Ground-space overlaps and the gap of a spin-1 chain with a polarized valence bond

On an infinite chain with the spin-1 states |+⟩, |0⟩, |−⟩, Ω has amplitudes ⋯A(s₁)A(s₂)⋯, where
A(+) = [[0,10], [0,0]]
A(0) = [[1,0], [0,2]]
A(−) = [[0,0], [−1,0]]
In H = Σhᵢ, each h projects 2 adjacent sites on the kernel of their density matrix in Ω. Bound the bulk gap Δ.

All bounds are rounded outwards (lower ones down, upper ones up). Percentages come from the printed bounds.

The entries of A(s₁)A(s₂) give the 2-site states that occur in Ω:
(1,1): −10|+−⟩ + |00⟩
(1,2): 20|+0⟩ + 10|0+⟩
(2,1): −2|0−⟩ − |−0⟩
(2,2): 4|00⟩ − 10|−+⟩
They span 4 of 9 dimensions. Products of length 2 span all 2×2 matrices and 3 sites have exactly 4 zero-energy states. So on any longer stretch those differ only by their end indices, and Ω is the infinite chain's only one.

Lower bounds. Let εₘ be the least nonzero level of m consecutive terms with open ends. Terms more than 1 apart commute, so their products are ≥ 0, and ‖h‖ ≤ 1. Squaring the block and adding its translates, as Knabe did, then gives Δ ≥ (mεₘ − 1)/(m − 1), which no length below makes positive. Gosset and Mozgunov's weights j(m + 1 − j) on the terms give (28/27)(ε₆ − 3/28) at m = 6. A semidefinite program also finds a γ for which H² − γH splits into positive m-term pieces and positive distant products, so Δ ≥ γ.
m | largest matrix | εₘ ≥ | Gosset–Mozgunov | unknowns in the program | γ | seconds
2 | 7 | 0.3342 | none | 5 | fails (≈ −0.052) | 0.02
3 | 19 | 0.2651 | none | 59 | 0.0840 | 0.09
4 | 51 | 0.2054 | 0.00642 | 525 | 0.0962 | 0.4
5 | 141 | 0.1804 | 0.0410 | 4407 | 0.09717 | 19
6 | 393 | 0.1585 | 0.0532 | – | not run | 0.5

The transfer map E(X) = ΣA(s)XA(s)ᵀ is [[1,100], [1,4]] on X₁₁,X₂₂ and 2 on X₁₂ (likewise transposed). From (x − 2)²(x² − 5x − 96) = 0 its top eigenvalue is λ = (5 + √409)/2, with left eigenvector L = diag(1, 11.61) and right R = diag(1, 0.1161). The next in modulus is −7.61, so the correlation length is 1.98.

Inner products of n-site ground states are entries of Eⁿ, here block by block:
E²: [[101,500], [5,116]]; 4
E³: [[601,12100], [121,964]]; 8
They fix δ = ‖G_XY G_YZ − G_XYZ‖, where G projects on the zero-energy states of adjacent stretches X, Y, Z. Following Fannes, Nachtergaele and Werner, cover the chain by blocks XY of m terms, s = |X| = |Z| sites apart. Each is at least εₘ(1 − G), and those projectors add up to an operator with gap at least 1 − 2δ. Averaging over the s placements gives Δ ≥ (s/m)εₘ(1 − 2δ):
2+1+2 sites: δ ≤ 0.667, no bound
2+2+2 sites: δ ≤ 0.338, Δ ≥ (2/3)·0.2651·0.324 ≥ 0.0572
3+2+3 sites: δ ≤ 0.367, Δ ≥ (3/4)·0.2054·0.266 ≥ 0.0409
3+3+3 sites: δ ≤ 0.228, Δ ≥ (3/5)·0.1804·0.544 ≥ 0.0588
4+3+4 sites: δ ≤ 0.228, Δ ≥ (4/6)·0.1585·0.544 ≥ 0.0574
Nachtergaele's martingale method instead sorts an excitation by the leftmost site Z at which it leaves the ground space. If YZ has n sites and m terms, X is infinite and δ√n < 1, then Δ ≥ εₘ(1 − δ√n)²/m:
∞+2+1 sites: δ ≤ 0.34, δ√3 ≤ 0.589, Δ ≥ 0.3342·0.411²/2 ≥ 0.0282
∞+3+1 sites: δ ≤ 0.213, δ√4 ≤ 0.426, Δ ≥ 0.2651·0.574²/3 ≥ 0.0291
∞+4+1 sites: δ ≤ 0.124, δ√5 ≤ 0.278, Δ ≥ 0.2054·0.722²/4 ≥ 0.0267
∞+5+1 sites: δ ≤ 0.076, δ√6 ≤ 0.187, Δ ≥ 0.1804·0.813²/5 ≥ 0.0238
∞+6+1 sites: δ ≤ 0.0454, δ√7 ≤ 0.121, Δ ≥ 0.1585·0.879²/6 ≥ 0.0204

One site has density matrix [[0.392,0,0], [0,0.216,0], [0,0,0.392]]. A single mode Σₓe^(ikx)(Oₓ − ⟨O⟩)Ω is orthogonal to Ω, so Δ is at most its energy f/S, where f and S are the Fourier sums over all x of ⟨O₀†HOₓ⟩ and of the connected Cₓ = ⟨O₀†Oₓ⟩. Cₓ and S come from unrounded values. Leaving out each O that repeats a bound:
O | ⟨O⟩ | C₀, C₁, C₂ | f | k | S | Δ ≤
Sᶻ | 0 | 0.784, −0.629, 0.379 | 0.203 − 0.203 cos k | π | 3.96 | 0.103
|+⟩⟨+| | 0.392 | 0.238, −0.154, 0.0928 | 0.101 − 0.0497 cos k | π | 1.01 | 0.150
|+⟩⟨0| | 0 | 0.216, 0.0622, 0.00986 | 0.2212 + 0.08025 cos k | 0 | 0.3637 | 0.829
|+⟩⟨−| | 0 | 0.392, 0, 0 | 0.734 − 0.0497 cos k | 0 | 0.392 | 1.75
|0⟩⟨+| | 0 | 0.392, 0.0622, 0.00986 | 0.475 + 0.106 cos k | 0 | 0.540 | 1.08
|0⟩⟨0| | 0.216 | 0.169, 0.0138, −0.00835 | 0.203 + 0.00383 cos k | 0 | 0.187 | 1.11
Optimizing a plane wave of one tensor that replaces the A's on 1, 2, 3, 4, 5 sites (8, 24, 72, 216, 648 parameters, 3 s) gives Δ ≤ 0.1026, 0.09788, 0.09776, 0.09774, 0.09773 at k = π.

So 0.09717 ≤ Δ ≤ 0.09773, a width of 0.57% of the upper bound. Overlapping blocks reach 60% of the upper bound, and the martingale method 30%.